Ising model on the simple cubic lattice, with J₁, J₂, J₃, J₄, J₅ and J₆

The infinite simple cubic lattice consists of the integer points (x, y, z), with metric R² = x² + y² + z². Each site has a spin σ = ±1, and H = Σ J σᵢσⱼ, counting each pair once, with couplings labelled by symmetry class.

class | R² | example | pairs per site
1 | 1 | (0,0,0) to (1,0,0) | 3
2 | 2 | (0,0,0) to (1,1,0) | 6
3 | 3 | (0,0,0) to (1,1,1) | 4
4 | 4 | (0,0,0) to (2,0,0) | 3
5 | 5 | (0,0,0) to (2,1,0) | 12
6 | 6 | (0,0,0) to (2,1,1) | 12

Bound the ground-state energy per site, E₀, for (J₁, J₂, J₃, J₄, J₅, J₆) = (−6, −1, 1, 1, 1, 1), (3, 1, −1, 1, 1, 1) and (6, 4, 2, 2, −1, 1).

With spatial averages C = ⟨σᵢσⱼ⟩, the energy per site is E = 3J₁C₁ + 6J₂C₂ + 4J₃C₃ + 3J₄C₄ + 12J₅C₅ + 12J₆C₆. An inequality that holds in every state of a small cluster can be averaged over all the cluster's symmetry images. That makes it a linear constraint on these moments in any configuration, periodic or not. Below, a, b, c, … are the values on a cluster's sites, in order, and brackets give the classes of their pairs. Each step adds a constraint that the last optimum violates, and minimizes E again. The steps were picked from a wider search, with the final certificate known.

For (−6, −1, 1, 1, 1, 1), E = −18C₁ − 6C₂ + 4C₃ + 3C₄ + 12C₅ + 12C₆. Term by term, E ≥ −55 at the moments (C₁, C₂, C₃, C₄, C₅, C₆) = (1, 1, −1, −1, −1, −1).
On the triangle a (0,0,0), b (1,0,0), c (2,1,0) [ab in class 1; bc in 2; ac in 5], ⟨(a−b+c)²⟩ = 3 − 2C₁ − 2C₂ + 2C₅ ≥ 1, as the sum is odd, so L₁ = 1 − C₁ − C₂ + C₅ ≥ 0. It was −2 at the last optimum; now linear programming gives E ≥ −43 at (1, −1, −1, −1, −1, −1).
On the right triangle a (0,0,0), b (1,0,0), c (0,1,0) [ab, ac in 1; bc in 2], (b+c−a)² ≥ 1 gives L₂ = 1 − 2C₁ + C₂ ≥ 0. It was −2; now E ≥ −35 at (1/3, −1/3, −1, −1, −1, −1).
On (1,2,0), (0,0,1), (2,1,2) [all pairs in class 6], (a+b+c)² ≥ 1 gives L₃ = 1 + 3C₆ ≥ 0. It was −2; now E ≥ −27 at (1/3, −1/3, −1, −1, −1, −1/3).
On (0,0,0), (1,0,0), (2,0,0) [ab, bc in 1; ac in 4], (a−b+c)² ≥ 1 gives L₄ = 1 − 2C₁ + C₄ ≥ 0. It was −2/3; now E ≥ −25 at (1/3, −1/3, −1, −1/3, −1, −1/3).
On (0,0,0), (1,2,0), (2,0,1) [ab, ac in 5; bc in 6], (a+b+c)² ≥ 1 gives L₅ = 1 + 2C₅ + C₆ ≥ 0. It was −4/3; now E ≥ −67/3 at (5/9, 1/9, −1, 1/9, −1/3, −1/3).
On (0,0,0), (1,1,0), (0,0,1) [ac in 1; ab in 2; bc in 3], (b+c−a)² ≥ 1 gives L₆ = 1 − C₁ − C₂ + C₃ ≥ 0. It was −2/3; now E ≥ −59/3 at (5/9, 1/9, −1/3, 1/9, −1/3, −1/3).
On a (0,0,−1), b (0,−1,0), c (1,0,0), d (2,0,0), e (1,1,1) [cd in 1; ab, ac, bc, ce in 2; de in 3; ad, bd in 5; ae, be in 6], ⟨(a+b−c+d+e)²⟩ = 5 − 2C₁ − 4C₂ + 2C₃ + 4C₅ + 4C₆ ≥ 1, so L₇ = 2 − C₁ − 2C₂ + C₃ + 2C₅ + 2C₆ ≥ 0. It was −4/9; now E ≥ −161/9 at (5/9, 1/9, 1/9, 1/9, −1/3, −1/3).
On a (0,−1,−1), b (1,0,0), c (2,0,0), d (1,1,0), e (0,0,1) [bc, bd in 1; be, cd in 2; ab, de in 3; ae, ce in 5; ac, ad in 6], ⟨(a−b+c+d+e)²⟩ = 5 − 4C₁ + 4C₅ + 4C₆ ≥ 1, so L₈ = 1 − C₁ + C₅ + C₆ ≥ 0. It was −2/9; now E ≥ −17 at (2/3, 1/3, 0, 1/3, 0, −1/3).
The certificate is E + 17 = 2L₂ + 3L₄ + 4L₇ + 4L₈, in which no term is negative. From above, a search of periodic cells suggests σ = −1 only where z ≡ 0, 1 mod 4 (4-site cell). Per cell 2 of 12, 8 of 24, 8 of 16, 4 of 12, 24 of 48 and 32 of 48 pairs are antiparallel, which matches the optimum, so E₀ = −17.
Relative to the ordering energy (a uniformly random configuration’s energy minus this one’s), 17, the gap went 224%, 153%, 106%, 59%, 47%, 31%, 16%, 5.2%, 0, and dropping one constraint reopens it to 24% (L₄), 7.8% (L₇) or 5.2% (L₈). Dropping just L₂ costs nothing. For general couplings the multipliers are (−3J₁ − 12J₂ − 12J₃ − 6J₄ − 12J₅)/2 on L₁, (4J₃ − 3J₁ − 6J₄ − 12J₅)/2 on L₂, (8J₆ − J₁ − 4J₂ − 4J₃ − 2J₄ − 12J₅)/2 on L₃, 3J₄ on L₄, 4J₃ on L₇ and (3J₁ + 12J₂ − 4J₃ + 6J₄ + 36J₅)/2 on L₈. Varying J₂ alone, the proof holds for −5/3 ≤ J₂ ≤ −1.

For (3, 1, −1, 1, 1, 1), E = 9C₁ + 6C₂ − 4C₃ + 3C₄ + 12C₅ + 12C₆. With L₁ to L₈, E ≥ −30 at (−1, −1, 1, −1, −1/3, −1/3).
On the sites of L₂, (a+b+c)² ≥ 1 gives L₉ = 1 + 2C₁ + C₂ ≥ 0. It was −2; now E ≥ −21 at (0, −1, 1, −1, −1/3, −1/3).
On (0,0,0), (2,0,0), (1,1,1) [ac, bc in 3; ab in 4], (a+b−c)² ≥ 1 gives L₁₀ = 1 − 2C₃ + C₄ ≥ 0. It was −2; now E ≥ −17 at (0, −1, 0, −1, −1/3, −1/3).
On (1,0,0), (0,1,0), (0,0,1) [all pairs in class 2], (a+b+c)² ≥ 1 gives L₁₁ = 1 + 3C₂ ≥ 0. It was −2; now E ≥ −16 at (−1/3, −1/3, 0, −1, −1/3, −1/3).
On (0,0,0), (2,0,0), (1,2,0) [ab in 4; ac, bc in 5], (a+b+c)² ≥ 1 gives L₁₂ = 1 + C₄ + 2C₅ ≥ 0. It was −2/3; now E ≥ −46/3 at (−1/3, −1/3, 1/3, −1/3, −1/3, −1/3).
On a (0,0,0), b (1,0,0), c (0,1,0), d (1,1,0), e (0,0,1) [ab, ac, ae, bd, cd in 1; ad, bc, be, ce in 2; de in 3], ⟨(a+b+c+d+e)²⟩ = 5 + 10C₁ + 8C₂ + 2C₃ ≥ 1, so L₁₃ = 2 + 5C₁ + 4C₂ + C₃ ≥ 0. It was −2/3; now E ≥ −44/3 at (−5/9, 1/9, 1/3, −1/3, −1/3, −1/3).
On a (1,0,−1), b (0,−1,0), c (2,0,0), d (0,1,0), e (1,0,1) [ac, ce in 2; ab, ad, be, de in 3; ae, bd in 4; bc, cd in 5], ⟨(b+c+d−a−e)²⟩ = 5 − 4C₂ − 8C₃ + 4C₄ + 4C₅ ≥ 1, so L₁₄ = 1 − C₂ − 2C₃ + C₄ + C₅ ≥ 0. It was −4/9; now E ≥ −212/15 at (−1/5, −1/3, 1/3, −1/3, −1/3, −1/3).
On a (0,0,0), b (1,0,0), c (0,1,0), d (0,0,1), e (1,1,1) [ab, ac, ad in 1; bc, bd, be, cd, ce, de in 2; ae in 3], ⟨(a+b+c+d+e)²⟩ = 5 + 6C₁ + 12C₂ + 2C₃ ≥ 1, so L₁₅ = 2 + 3C₁ + 6C₂ + C₃ ≥ 0. It was −4/15; now E ≥ −14 at (−1/3, −1/3, 1, 1, −1/3, −1/3).
The certificate is E + 14 = (5/2)L₃ + (9/2)L₅ + (3/2)L₁₃ + 3L₁₄ + (1/2)L₁₅. Take σ = −1 only where y + z ≡ 0 mod 2 (2-site cell). Per cell 4 of 6, 8 of 12, 0 of 8, 0 of 6, 16 of 24 and 16 of 24 pairs are antiparallel, which matches the optimum, so E₀ = −14.
Relative to the ordering energy, 14, the gap went 114%, 50%, 21%, 14%, 9.5%, 4.8%, 0.95%, 0, and dropping one constraint reopens it to 33% (L₃), 42% (L₅), 5.4% (L₁₃), 4.8% (L₁₄) or 0.95% (L₁₅). The simpler choice of σ = +1 everywhere has moments (1, 1, 1, 1, 1, 1), so the certificate's nonzero terms are L₃ = 4, L₅ = 4, L₁₃ = 12 and L₁₅ = 12, and it lies (5/2)·4 + (9/2)·4 + (3/2)·12 + (1/2)·12 = 52 above the lower bound.

For (6, 4, 2, 2, −1, 1), E = 18C₁ + 24C₂ + 8C₃ + 6C₄ − 12C₅ + 12C₆. With L₁ to L₁₅, E ≥ −104/3 at (−1/9, −1/9, −1, −1, 1, −1/3).
On the sites of L₁₄, ⟨(a+b−c+d+e)²⟩ = 5 − 4C₂ + 8C₃ + 4C₄ − 4C₅ ≥ 1, so L₁₆ = 1 − C₂ + 2C₃ + C₄ − C₅ ≥ 0. It was −26/9; now E ≥ −1052/37 at (−9/37, −9/37, 7/37, −23/37, 1, −1/3).
On a (1,0,0), b (0,1,0), c (1,1,0), d (2,1,0), e (0,0,1), f (1,0,1), g (2,0,1) [ac, af, bc, cd, ef, fg in 1; ab, ad, ae, ag, be, cf, dg in 2; bf, ce, cg, df in 3; bd, eg in 4; bg, de in 6], ⟨(a+b+c+d+e+f+g)²⟩ = 7 + 12C₁ + 14C₂ + 8C₃ + 4C₄ + 4C₆ ≥ 1, so L₁₇ = 3 + 6C₁ + 7C₂ + 4C₃ + 2C₄ + 2C₆ ≥ 0. It was −146/111; now E ≥ −1496/59 at (−47/177, −47/177, 23/59, −13/59, 1, −1/3).
On a (−1,−1,0), b (0,0,0), c (1,0,0), d (0,1,0), e (0,0,2), add these lines, whose means follow the arrows:
  bc + bd → 2C₁
  cd − ab → 0, in class 2
  −be → −C₄
  −(ac + ad + ce + de) → −4C₅
  ae → C₆
Over 2⁵ states the least sum is −2, so L₁₈ = 2 + 2C₁ − C₄ − 4C₅ + C₆ ≥ 0. It was −156/59; now E ≥ −144/7 at (1/7, −1/3, 1/7, −5/7, 2/3, −1/3).
On a (0,0,0), b (1,0,0), c (2,0,0), d (0,1,0), e (2,1,0), f (0,2,0), g (1,2,0), k (2,2,0), l (1,1,2), add:
  −(ab + ad + bc + ce + df + ek + fg + gk) → −8C₁
  2(bd + be + dg + eg) → 8C₂
  2(ac + af + ck + fk) → 8C₄
  −3(ae + ag + bf + bk + cd + cg + dk + ef) − 4(bl + dl + el + gl) → −40C₅
  4(al + cl + fl + kl) → 16C₆
Over 2⁹ states the least sum is −16, so L₁₉ = 2 − C₁ + C₂ + C₄ − 5C₅ + 2C₆ ≥ 0. It was −67/21; now E ≥ −4728/295 at (−47/177, −47/177, 23/59, −13/59, 197/885, −1/3).
On a (0,0,−1), b (1,1,−1), c (0,−1,0), d (−1,0,0), e (0,0,0), f (1,0,0), g (0,1,0), k (1,1,0), l (0,0,1), m (1,1,1), add:
  2(ae + ce + de + ef + eg + el) + bk + fk + gk + km → 16C₁
  2ek + ab + ac + ad + af + ag + bf + bg + cd + cf + cl + dg + dl + fg + fl + fm + gl + gm + lm → 20C₂
  2(be + em) + ak + kl → 6C₃
  al + bm + cg + df → 4C₄
  ck + dk → 2C₅
  am + bc + bd + bl + cm + dm → 6C₆
Over 2¹⁰ states the least sum is −6, so L₂₀ = 3 + 8C₁ + 10C₂ + 3C₃ + 2C₄ + C₅ + 3C₆ ≥ 0. It was −1618/885; now E ≥ −2788/209 at (−41/209, 5/209, −71/209, 1/57, 197/627, −1/3).
On the sites of L₂₀, add:
  2(ae + bk + ce + de + ef + eg + el + km) + fk + gk → 18C₁
  2(ab + bf + bg + ek + fm + gm + lm) + ac + ad + af + ag + cd + cf + cl + dg + dl + fg + fl + gl → 26C₂
  4(be + em) + ak + kl → 10C₃
  4bm + al + cg + df → 7C₄
  ck + dk → 2C₅
  2(am + bc + bd + bl + cm + dm) → 12C₆
Over 2¹⁰ states the least sum is −9, so L₂₁ = 9 + 18C₁ + 26C₂ + 10C₃ + 7C₄ + 2C₅ + 12C₆ ≥ 0. It was −116/209; now E ≥ −4132/311 at (−71/311, 3/311, −89/311, −21/311, 109/311, −65/311).
The certificate is E + 4132/311 = (130/311)L₁₆ + (32/311)L₁₇ + (328/311)L₁₈ + (590/311)L₁₉ + (600/311)L₂₀ + (30/311)L₂₁. Take σ = −1 only where z ≡ 0 mod 2 (2-site cell). Per cell 2 of 6, 8 of 12, 8 of 8, 0 of 6, 8 of 24 and 16 of 24 pairs are antiparallel, and the moments are (1/3, −1/3, −1, 1, 1/3, −1/3), so −4132/311 ≤ E₀ ≤ −12. The gap, (600/311)·(2/3) = 400/311, comes from L₂₀ = 2/3. The search did not close it.
Relative to the ordering energy, 12, the gap went 189%, 137%, 111%, 71%, 34%, 11%, 11%, and dropping one constraint widens it to 13% (L₁₆), 23% (L₁₈), 54% (L₁₉) or 19% (L₂₀). Dropping another loses only 0.26% (L₁₇) or 0.45% (L₂₁) of that energy. The simpler choice of σ = +1 everywhere has moments (1, 1, 1, 1, 1, 1), so the certificate's nonzero terms are L₁₆ = 2, L₁₇ = 24, L₂₀ = 30 and L₂₁ = 84, and it lies (130/311)·2 + (32/311)·24 + (600/311)·30 + (30/311)·84 = 21548/311 above the lower bound.

The searches whose results were kept took 3 s.